Casimir bounds for spins 5/2 on a polyhedron of 20 triangles and 3 quadrilaterals

All 15 sites have spin s = 5/2. H = Σ J Sᵢ·Sⱼ over 36 bonds:
J = 4 on 2–7, 2–14, 4–9, 4–12, 7–14, 9–12
J = 1 on the path 1–2–…–15, 1–4, 1–5, 2–5, 2–15, 3–15, 4–15, 5–7, 5–9, 6–9, 7–10, 8–10, 10–12, 10–14, 11–14, 12–15, 13–15
Bound E₀, the lowest of its 4.7×10¹¹ energies, by splitting H into solvable pieces.

Bounds are rounded outwards (lower ones down, upper ones up). Gaps, the slack and its shares come from the printed numbers.

If H is a sum of pieces, E₀ is at least the sum of their lowest eigenvalues. S(A) sums the spins on the sites A, so S(A)² = Σ s(s+1) + 2Σ Sᵢ·Sⱼ. Two such spins of sizes a and b, coupled to c (written a ⊗ b → c), have S(A)·S(B) = [c(c+1) − a(a+1) − b(b+1)]/2. Images are under the 12 symmetries generated by (1 3)(5 15)(6 13)(7 14)(8 11)(9 12), (2 4)(7 9)(12 14) and (1 6)(2 7)(3 8)(4 9)(10 15)(11 13).

Minimizing each bond, E₀ ≥ −30×(5/2)×(5/2 + 1) − 6×4×(5/2)×(5/2 + 1) = −472.5. That would need S₂·S(1,3,5,7,14,15) = −6×8.75 = −52.5, below its minimum −40.

A star is a site with some of its neighbours. A linear program shares the couplings among stars:
  S₅·S(1,2,4,6,7,9) ≥ −(5/2)×(15 + 1) = −40; likewise S₁₀·S(7,8,9,11,12,14) and S₁₅·S(2,3,4,12,13,14)
  S₂·S(1,7,14) ≥ −(5/2)×(15/2 + 1) = −21.25 [12 images]
Pairs in several pieces get their full J: 4×1 = 4 on 2–7 (and pairs equivalent by symmetry). So E₀ ≥ −3×40 − 12×21.25 = −375. No weights do better: ⟨Sᵢ·Sⱼ⟩ = −6.25 on 1–2, 2–5; −7.5 on 1–5, 2–7 (and images) obeys all such inequalities at this energy. But it makes S(2,7,14)² = 26.25 + 2×(−3×7.5) = −18.75, below its minimum 0.75.

Adding triangles:
  0.5 S₁·S(2,4) ≥ −0.5×(5/2)×(5 + 1) = −7.5; likewise S₃·S(2,4), S₆·S(7,9), S₈·S(7,9), S₁₁·S(12,14) and S₁₃·S(12,14)
  0.25 S(1,2,5)² ≥ 0.25×(1/2)×(3/2) = 0.1875 [12 images]
  0.25 S(2,5,7)² ≥ 0.25×(1/2)×(3/2) = 0.1875; likewise S(2,14,15)², S(4,5,9)², S(4,12,15)², S(7,10,14)² and S(9,10,12)²
  1.75 S(2,7,14)² ≥ 1.75×(1/2)×(3/2) = 1.3125; likewise S(4,9,12)²
Pairs in several pieces get their full J: 2×0.5 = 1 on 1–2, 1–5, 2–5; 3.5 + 0.5 = 4 on 2–7 (and pairs equivalent by symmetry). Subtract the squares' s(s+1) terms, 24×8.75 = 210. So E₀ ≥ −6×7.5 + 12×0.1875 + 6×0.1875 + 2×1.3125 − 210 = −249. Bicliques such as S(2,4)·S(1,3,5,15) gain nothing.

S(A)², S(B)² and S(A)·S(B) commute, so mixed pieces are solvable too, bonded or not:
  S₂·S(1,3,5,7,14,15) + (3/28) S(1,3,5,7,14,15)² is least at 5/2 ⊗ 11 → 17/2: (−30) + (3/28)×132 = −111/7 [6 images]
  −(3/28) S(1,5)·S(3,7,14,15) + (1/14) S(1,5)² + (5/168) S(3,7,14,15)² is least at 5 ⊗ 9 → 14: −(3/28)×45 + (1/14)×30 + (5/168)×90 = 0 [12 images]
  −(1/6) S(1,5)·S(7,14) + (1/24) S(1,5)² + (5/48) S(7,14)² is least at 5 ⊗ 4 → 9: −(1/6)×20 + (1/24)×30 + (5/48)×20 = 0 [12 images]
  (5/8) S(2,7,14)² ≥ (5/8)×(1/2)×(3/2) = 15/32; likewise S(4,9,12)²
Pairs in several pieces get their full J: 2×3/14 − 4×3/28 = 0 on 1–3, 1–15, 5–10; 2×3/14 + 2×1/7 + 2×1/12 + 2×5/84 = 1 on 1–5; 3/14 + 5/84 − 3/28 − 1/6 = 0 on 1–7, 1–12; 1 + 3/14 + 5/84 − 3/28 − 1/6 = 1 on 2–5; 5/4 + 2×1 + 3/14 + 2×5/24 + 2×5/84 = 4 on 2–7; 2×3/14 + 2×5/84 − 2×3/28 − 2×1/6 = 0 on 2–10 (and pairs equivalent by symmetry). Subtract the squares' s(s+1) terms, (57/4)×(35/4) = 1995/16. So E₀ ≥ −6×111/7 + 2×15/32 − 1995/16 = −6129/28.

Any state's mean energy bounds E₀ from above. A collinear state with 2, 4, 7, 9, 11, 13 down frustrates 1–5, 2–7, 3–15, 4–9, 5–6, 8–10, 10–12, 10–14, 12–15, 14–15 and gives −4×25 − 22×6.25 + 8×6.25 + 2×25 = −137.5. In a coupled state Sᵢ acts as gᵢS(A) (projection theorem), with g = 1 at first. Joining A to B adds the energy K times the product S(A)·S(B), where K = Σ J gᵢgⱼ over the bonds between them:
  Align S(1,3) to 5: g = 1/2.
  Align S(2,4,6,10,13) to 25/2: g = 1/5.
  Align S(5,8,12,14) to 10: g = 1/4.
  Align S(7,9,11,15) to 10: g = 1/4.
  S(5,8,12,14) with S(7,9,11,15), 10 ⊗ 10 → 9: product (90 − 110 − 110)/2 = −65, K = 8×1×(1/4)×(1/4) + 2×4×(1/4)×(1/4) = 1, energy −65; g scales by 1/2 and 1/2.
  S(1,3) with S(5,7,8,9,11,12,14,15), 5 ⊗ 9 → 14: product (210 − 30 − 90)/2 = 45, K = 2×1×(1/8)×(1/2) = 0.125, energy 5.625; g scales by (30 + 45)/210 = 5/14 and 9/14.
  S(1,3,5,7,8,9,11,12,14,15) with S(2,4,6,10,13), 14 ⊗ 25/2 → 3/2: product (3.75 − 210 − 168.75)/2 = −187.5, K = 4×1×(5/28)×(1/5) + 16×1×(9/112)×(1/5) + 4×4×(9/112)×(1/5) = 23/35, energy −1725/14.
So E₀ ≤ −65 + 5.625 − 1725/14 = −10225/56, with S = 3/2.

method | certified E₀ | relative gap to −198.76
36 bonds | ≥ −472.50 | 138%
+ 537 stars | ≥ −375.00 | 89%
+ 20 triangles | ≥ −249.00 | 25%
+ 51 bicliques | ≥ −249.00 | 25%
32 pieces as above | ≥ −218.90 | 10%
best mixed pieces found on pairs, ≤ 6 connected sites, stars or bicliques (0.3 s) | ≥ −216.97 | 9.2%
SDP, ⟨O†O⟩ ≥ 0 for O linear in the spins (16 moments, <0.1 s) | ≥ −248.44 | 25%
SDP, O quadratic (590 moments, 0.8 s) | ≥ −202.51 | 1.9%
collinear | ≤ −137.50 | 31%
coupled | ≤ −182.58 | 8.1%
matrix-product state (80 multiplets kept, S = 1/2, 6 s) | ≤ −198.76 | 0

Uncertified ⟨Sᵢ·Sⱼ⟩, averaged over images, in the matrix-product state (coupled state in brackets): −5.55 (−4.59) on 1–2, −0.82 (−1.07) on 1–5, −3.13 (−3.36) on 2–5, −3.74 (−3.36) on 2–7. The last split's slack, −198.76 + 218.9 = 20.14, divides among its pieces by how far their means in that state (from unrounded correlations) exceed their minima:
piece | mean | minimum | share with images
S₂·S(1,3,5,7,14,15) + (3/28) S(1,3,5,7,14,15)² | −14.85 | −111/7 | 30%
−(3/28) S(1,5)·S(3,7,14,15) + (1/14) S(1,5)² + (5/168) S(3,7,14,15)² | 0.44 | 0 | 26%
−(1/6) S(1,5)·S(7,14) + (1/24) S(1,5)² + (5/48) S(7,14)² | 0.41 | 0 | 24%
0.625 S(2,7,14)² | 2.4 | 15/32 | 19%
Rounding makes the shares total 99%.